Charge transfer with three strictly correlated electrons on 7 sites of a square lattice

A finite lattice model has three electrons, at most one per site. The sites are A (0,0), B (1,0), C (2,0), D (3,0), E (2,1), F (3,1), G (2,2):

  A B C D
      E F
      G

The gate-screened pair energy 100(1/r − 1/√(r² + 9)) is rounded to w = 68, 41, 22, 18, 11, 10, 9 at squared distances r² = 1, 2, 4, 5, 8, 9, 10. For 0 ≤ x ≤ 0.85 the mean occupations are ρ = A 0.15 + x, B 0.25, C 0.3, D 0.5, E 0.5, F 1 − x, G 0.3. A plan is a mixture of configurations (lists of occupied sites) with these means, and V(x) is the least mean repulsion of any plan.

The pair energies are
   B  C  D  E  F  G
A 68 22 10 18  9 11
B    68 22 41 18 18
C       68 68 41 22
D          41 68 18
E             68 68
F                41

Lower bounds. For a potential u on the sites, let c be the least of repulsion minus summed u over the 35 configurations. Averaging over a plan gives V(x) ≥ c + Σ u_i ρ_i(x), a line of slope u_A − u_F. Each u below is optimal at the stated x, and a configuration that attains c is in brackets.
1. At x = 0, u = (0, 32, 59, 82, 101, 108, 51) has c = 69 − 183 = −114 (ADE) and Σuρ = 240.5 − 108x, so V ≥ 126.5 − 108x.
2. At x = 0.85, u = (42, 77, 51, 19, 46, 14, 0) has c = 100 − 138 = −38 (ABD) and Σuρ = 87.35 + 28x, so V ≥ 49.35 + 28x.
3. Lines 1 and 2 cross at x ≈ 0.57, where u = (0, 35, 62, 30, 78, 49, 32) has c = 72 − 111 = −39 (ACF) and Σuρ = 139.95 − 49x, so V ≥ 100.95 − 49x.
4. Lines 1 and 3 cross at x ≈ 0.43, where u = (0, 32, 59, 63, 82, 89, 32) has c = 72 − 148 = −76 (ACF) and Σuρ = 196.8 − 89x, so V ≥ 120.8 − 89x.
5. Lines 2 and 3 cross at x ≈ 0.67, where u = (20, 55, 32, 0, 48, 19, 2) has c = 95 − 94 = 1 (ABF) and Σuρ = 69.95 + x, so V ≥ 70.95 + x.
6. Lines 3 and 4 cross at x ≈ 0.50, where u = (0, 35, 62, 63, 82, 86, 32) has c = 72 − 148 = −76 (ACF) and Σuρ = 195.45 − 86x, so V ≥ 119.45 − 86x.

Upper bounds. At both ends, and wherever the highest line changes, a plan attains it:
x = 0: 0.3 CFG + 0.3 DEF + 0.2 BDF + 0.15 AEF + 0.05 BEF costs 0.3·104 + 0.3·177 + 0.2·108 + 0.15·95 + 0.05·127 = 126.5.
Lines 1 and 4, x = 5.7/19 = 0.3: 0.3 ADE + 0.3 CFG + 0.2 BDF + 0.15 AEF + 0.05 BEF costs 0.3·69 + 0.3·104 + 0.2·108 + 0.15·95 + 0.05·127 = 94.1.
Lines 4 and 6, x = 1.35/3 = 0.45: 0.45 ADE + 0.15 ACF + 0.15 BFG + 0.15 CFG + 0.05 BDF + 0.05 BEF costs 0.45·69 + 0.15·72 + 0.15·77 + 0.15·104 + 0.05·108 + 0.05·127 = 80.75.
Lines 6 and 3, x = 18.5/37 = 0.5: 0.45 ADE + 0.2 ACF + 0.2 BFG + 0.1 CFG + 0.05 BDE costs 0.45·69 + 0.2·72 + 0.2·77 + 0.1·104 + 0.05·104 = 76.45.
Lines 3 and 5, x = 30/50 = 0.6: 0.45 ADE + 0.2 ACF + 0.2 BFG + 0.1 ACG + 0.05 BDE costs 0.45·69 + 0.2·72 + 0.2·77 + 0.1·55 + 0.05·104 = 71.55.
Lines 5 and 2, x = 21.6/27 = 0.8: 0.45 ADE + 0.3 ACG + 0.2 ABF + 0.05 BDE costs 0.45·69 + 0.3·55 + 0.2·95 + 0.05·104 = 71.75.
x = 0.85: 0.45 ADE + 0.3 ACG + 0.15 ABF + 0.05 ABD + 0.05 ABE costs 0.45·69 + 0.3·55 + 0.15·95 + 0.05·100 + 0.05·127 = 73.15.
Mixing neighbouring plans attains it in between, so V is exact throughout. Its greatest sag below its end-to-end chord is 18.67, and relative to that the largest gap was 42% with 2 lines, 19% with 3 or 4 and 0.74% with 5.

At a kink two potentials are optimal, so their difference stops a combination of counts n from fluctuating:
x | slope | in every optimal plan
0.3 | −108 → −89 | n(ABC) = 1
0.45 | −89 → −86 | n(BC) − n(F) = 0
0.5 | −86 → −49 | 37n(F) + 33n(D) + 4n(E) = 37, and also n(DF) = 1
0.6 | −49 → 1 | n(AB) = 1
0.8 | 1 → 28 | 8n(AB) + 7n(CD) − n(F) = 15, and also n(CDF) = 1
For any bias b between −49 and 1, V(x) − bx is least at x = 0.6.